Ground-state phase diagram of the Ising model on the centred rectangular lattice

The infinite centred rectangular lattice consists of the integer points (x, y) with x + y even, with metric R² = x² + 2y². Each site has a spin σ = ±1, and H = Σ J σᵢσⱼ, counting each pair once, with couplings labelled by symmetry class.

class | R² | example | pairs per site
1 | 3 | (0,0) to (1,1) | 2
5 | 12 | (0,0) to (2,2) | 2
6 | 16 | (0,0) to (4,0) | 1

Bound the ground-state energy per site, E₀, for all real J₁, J₅ and J₆.

With spatial averages C = ⟨σᵢσⱼ⟩, the energy per site is E = 2J₁C₁ + 2J₅C₅ + J₆C₆. An inequality that holds in every state of a small cluster can be averaged over all the cluster's symmetry images. That makes it a linear constraint on these moments in any configuration, periodic or not. Below, a, b, c, … are the values on a cluster's sites, in order, and brackets give the classes of their pairs.

On the straight row a (0,0), b (1,1), c (2,2) [ab, bc in class 1; ac in 5], ⟨(a−b+c)²⟩ = 3 − 4C₁ + 2C₅ ≥ 1, as the sum is odd, so L₁ = 1 − 2C₁ + C₅ ≥ 0.
On the triangle a (−2,0), b (2,0), c (0,2) [ac, bc in 5; ab in 6], (a+b−c)² ≥ 1 gives L₂ = 1 − 2C₅ + C₆ ≥ 0.
On the sites of L₂, (a+b+c)² ≥ 1 gives L₃ = 1 + 2C₅ + C₆ ≥ 0.
On the sites of L₁, (a+b+c)² ≥ 1 gives L₄ = 1 + 2C₁ + C₅ ≥ 0.

These, with the obvious 1 − C₆ ≥ 0, enclose a polytope with 5 vertices. As E is linear, its least value at a vertex bounds E₀ from below.

vertex | k with Lₖ = 0 | C₁ | C₅ | C₆ | E
I | 1, 2 | 1 | 1 | 1 | 2J₁ + 2J₅ + J₆
II | 2, 4 | −1 | 1 | 1 | 2J₅ + J₆ − 2J₁
III | 1, 2, 3 | 1/2 | 0 | −1 | J₁ − J₆
IV | 1, 3, 4 | 0 | −1 | 1 | J₆ − 2J₅
V | 2, 3, 4 | −1/2 | 0 | −1 | −J₁ − J₆

Periodic structures realize these:
I: σ = +1 everywhere.
II: σ = −1 only where x ≡ 0 mod 2 (2-site cell).
III: σ = −1 only where x − y ≡ 0, 2 mod 8 (4-site cell).
IV: σ = −1 only where y ≡ 0, 1 mod 4 (4-site cell).
V: σ = −1 only where 3x − y ≡ 0, 2 mod 8 (4-site cell).

As all 5 are realized, the bound is always exact. A realized vertex is a ground state wherever no adjacent vertex (in brackets) is lower:
I: J₁ ≤ 0 (II), J₁ + 2J₅ + 2J₆ ≤ 0 (III), J₁ + 2J₅ ≤ 0 (IV).
II: J₁ ≥ 0 (I), J₁ ≥ 2J₅ (IV), J₁ ≥ 2J₅ + 2J₆ (V).
III: J₁ + 2J₅ + 2J₆ ≥ 0 (I), 2J₆ ≥ J₁ + 2J₅ (IV), J₁ ≤ 0 (V).
IV: J₁ + 2J₅ ≥ 0 (I), 2J₅ ≥ J₁ (II), J₁ + 2J₅ ≥ 2J₆ (III), 2J₅ ≥ J₁ + 2J₆ (V).
V: 2J₅ + 2J₆ ≥ J₁ (II), J₁ ≥ 0 (III), J₁ + 2J₆ ≥ 2J₅ (IV).

The last table starts from the box in which each moment has its own range, and admits the Lₖ by cluster size. It counts the region's vertices and those that a structure realizes. The searches whose results were kept took 0.3 s.

inequalities | vertices | realized | relative volume
none | 8 | 2 | 4.00
up to 3 sites | 5 | 5 | 1.00